Klein–Gordon levels of a spinless particle in the exponential well, from both sides

In the continuum in two dimensions (ħ = c = 1, unit mass), (E − V)²ψ = (1 − ∇²)ψ with V = −0.4e^(−0.2r). Bound the lowest positive E for m = 0, |m| = 1 and |m| = 2. Errors are relative to the binding energy 1 − E.

Bounds are rounded outwards (lower ones down, upper ones up). Errors come from the printed numbers.

In each sector, and for any φ(r), completing a square gives 1 − ∇² ≥ M = 1 + φ′ + (2|m| + 1)φ/r − φ². A solution needs (E − V)² ≥ M somewhere, and V ≤ 0, so E ≥ inf L with L = V + √M. From above, a trial energy E < 1 is at or above the level once ⟨(E − V)²⟩ ≥ 1 + ⟨p²⟩ in some state, so any reduced radial function u gives E ≤ ⟨V⟩ + √(1 + ⟨p²⟩ − ⟨V²⟩ + ⟨V⟩²). From a simple start, and with coefficients from convex optimization, each step adds the term that does best and can be rounded and proved in interval arithmetic, with near ties going to the shorter formula. A few of the others, picked by rank, are compared with it, using unrounded and uncertified optima. The tables give L at a few radii, the lower bound's error, and the time to round and prove it. Errors are measured from the middle of a validated node count's interval.

Take m = 0.
1. With φ = 0.3, M = 0.3/r + 0.91 and L ≥ 0.757, tightest at r ≈ 1.6.
2. Adding e^(−0.5r) removes 90% of the error. That gain would be 99% as large with r e^(−0.2r) and 41% with r/√(100 + r²). With φ = 0.45 − 0.45e^(−0.5r), M = 0.45/r + 0.7975 − 0.45e^(−0.5r)/r + 0.63e^(−0.5r) − 0.2025e^(−r) and L ≥ 0.8012, tightest at r ≈ 2.3.
3. Adding e^(−0.2r) removes 84% of the error. That gain would be 95% as large with r/(100 + r²) and 25% with r/(1 + r²). With φ = 16/27 − 0.3e^(−0.5r) − 0.2827e^(−0.2r), M = 16/(27r) + 473/729 − 0.2827e^(−0.2r)/r + 528649e^(−0.2r)/1350000 − 0.07991929e^(−0.4r) − 0.3e^(−0.5r)/r + 91e^(−0.5r)/180 − 0.16962e^(−0.7r) − 0.09e^(−r) and L ≥ 0.80549, tightest at r ≈ 0.67, 3.2 and ∞.
4. Adding r/(1 + r²) removes 41% of the error. That gain would be 73% as large with r e^(−5r) and 12% with 1/(10 + r). With φ = 0.592 − 0.3e^(−0.5r) − 0.29e^(−0.2r) + 0.01r/(1 + r²), φ′ + φ/r = 0.592/r + 0.15(r − 2)e^(−0.5r)/r + 0.058(r − 5)e^(−0.2r)/r + 0.02/(1 + r²)² and L ≥ 0.80583, tightest at r ≈ 0.95 and 2.8.
A node count gives 0.806328 < E < 0.806329.
step | L(0.3) | L(1) | L(2.3) | L(4.1) | L(7) | error | time
1 | 1.005 | 0.773 | 0.768 | 0.815 | 0.878 | 25% | 10 ms
2 | 0.8059 | 0.8048 | 0.8012 | 0.8092 | 0.8387 | 2.6% | 60 ms
3 | 0.80856 | 0.80580 | 0.80583 | 0.80593 | 0.81123 | 0.43% | 0.1 s
4 | 0.80600 | 0.80588 | 0.80590 | 0.80647 | 0.81181 | 0.26% | 0.2 s
u = √r e^(−0.34r) has ⟨p²⟩ = 0.1156, ⟨V⟩ = −289/1210 ≈ −0.23884 and ⟨V²⟩ = 1156/18225 ≈ 0.06343, so the root is about 1.05319 and E ≤ 0.8144 (4.2%). u = √r e^(−0.624√(r² + 16)) has ⟨p²⟩ ≈ 0.113015, ⟨V⟩ ≈ −0.246464 and ⟨V²⟩ ≈ 0.065132, so the root is about 1.052914 and E ≤ 0.80645 (0.063%). The Schrödinger level, near 0.80996 with its rest mass, is too high by about 1.9%.

Take |m| = 1.
1. With φ = 0.4, M = 1.2/r + 0.84 and L ≥ 0.8879, tightest at r ≈ 3.9.
2. Adding r e^(−0.1r) removes 93% of the error. That gain would be 96% as large with r/(100 + r²). With φ = 0.09 + 0.1007r e^(−0.1r), M = 0.27/r + 0.9919 + 0.4028e^(−0.1r) − 0.028196r e^(−0.1r) − 0.01014049r²e^(−0.2r) and L ≥ 0.9062, tightest at r ≈ 2.8 and 7.6.
3. Adding r/(100 + r²) removes 84% of the error. That gain would be 88% as large with r/√(4 + r²). With φ = 0.015 + 0.245r e^(−0.1r) − 9.153r/(100 + r²), M = 0.045/r + 0.999775 + 0.98e^(−0.1r) − 0.03185r e^(−0.1r) − 0.060025r²e^(−0.2r) − 36.612/(100 + r²) + 0.27459r/(100 + r²) + 4.48497r²e^(−0.1r)/(100 + r²) − 65.471409r²/(100 + r²)² and L ≥ 0.90731, tightest at r ≈ 4.3 and 7.1.
A node count gives 0.907519 < E < 0.907520.
step | L(1) | L(2.8) | L(4.6) | L(7) | L(10) | error | time
1 | 1.1008 | 0.8978 | 0.8898 | 0.9071 | 0.9257 | 21% | 10 ms
2 | 0.9345 | 0.9063 | 0.9071 | 0.9063 | 0.9082 | 1.4% | 40 ms
3 | 0.90844 | 0.90740 | 0.90732 | 0.90732 | 0.90879 | 0.23% | 0.1 s
u = r^(3/2) e^(−0.37r) has ⟨p²⟩ = 0.1369, ⟨V⟩ ≈ −0.15363 and ⟨V²⟩ ≈ 0.02841, so the root is about 1.06400 and E ≤ 0.9104 (3.1%). u = r^(3/2) e^(−0.462√(r² + 9)) has ⟨p²⟩ ≈ 0.143316, ⟨V⟩ ≈ −0.159772 and ⟨V²⟩ ≈ 0.029490, so the root is about 1.067405 and E ≤ 0.90764 (0.13%).

Take |m| = 2.
1. With φ = 0.3, M = 1.5/r + 0.91 and L ≥ 0.9523, tightest at r ≈ 4.6 and ∞.
2. Adding r e^(−0.1r) removes 96% of the error. That gain would be 99% as large with r/(100 + r²). With φ = 0.1 + 0.0761r e^(−0.1r), M = 0.5/r + 0.99 + 0.4566e^(−0.1r) − 0.02283r e^(−0.1r) − 0.00579121r²e^(−0.2r) and L ≥ 0.96832, tightest at r ≈ 4.4 and 9.1.
3. Adding r/(1 + r²) removes 66% of the error. That gain would be 81% as large with r/√(25 + r²). With φ = 0.24 + 0.0473r e^(−0.1r) − 0.278r/(1 + r²), M = 1.2/r + 0.9424 + 0.2838e^(−0.1r) − 0.027434r e^(−0.1r) − 0.00223729r²e^(−0.2r) − 1.668/(1 + r²) + 0.13344r/(1 + r²) + 0.0262988r²e^(−0.1r)/(1 + r²) + 0.478716r²/(1 + r²)² and L ≥ 0.96877, tightest at r ≈ 4.8 and 12.
A node count gives 0.9689972 < E < 0.9689973.
step | L(3) | L(4.9) | L(7.5) | L(11) | L(20) | error | time
1 | 0.9679 | 0.9527 | 0.9643 | 0.9786 | 0.9851 | 54% | 20 ms
2 | 0.97026 | 0.96838 | 0.96847 | 0.96870 | 0.97886 | 2.2% | 50 ms
3 | 0.96979 | 0.96878 | 0.96903 | 0.96882 | 0.97114 | 0.73% | 0.1 s
u = r^(5/2) e^(−0.36r) has ⟨p²⟩ = 81/625 = 0.1296, ⟨V⟩ ≈ −0.091903 and ⟨V²⟩ = 531441/47059600 ≈ 0.011293, so the root is about 1.061486 and E ≤ 0.96959 (1.9%). u = r^(5/2) e^(−0.417√(r² + 16)) has ⟨p²⟩ ≈ 0.1312653, ⟨V⟩ ≈ −0.0934477 and ⟨V²⟩ ≈ 0.0111651, so the root is about 1.0624654 and E ≤ 0.969018 (0.067%).

Without the node counts, the best bounds above put the steps from one of these levels to the next between 0.10086 and 0.10181, and between 0.06113 and 0.06171.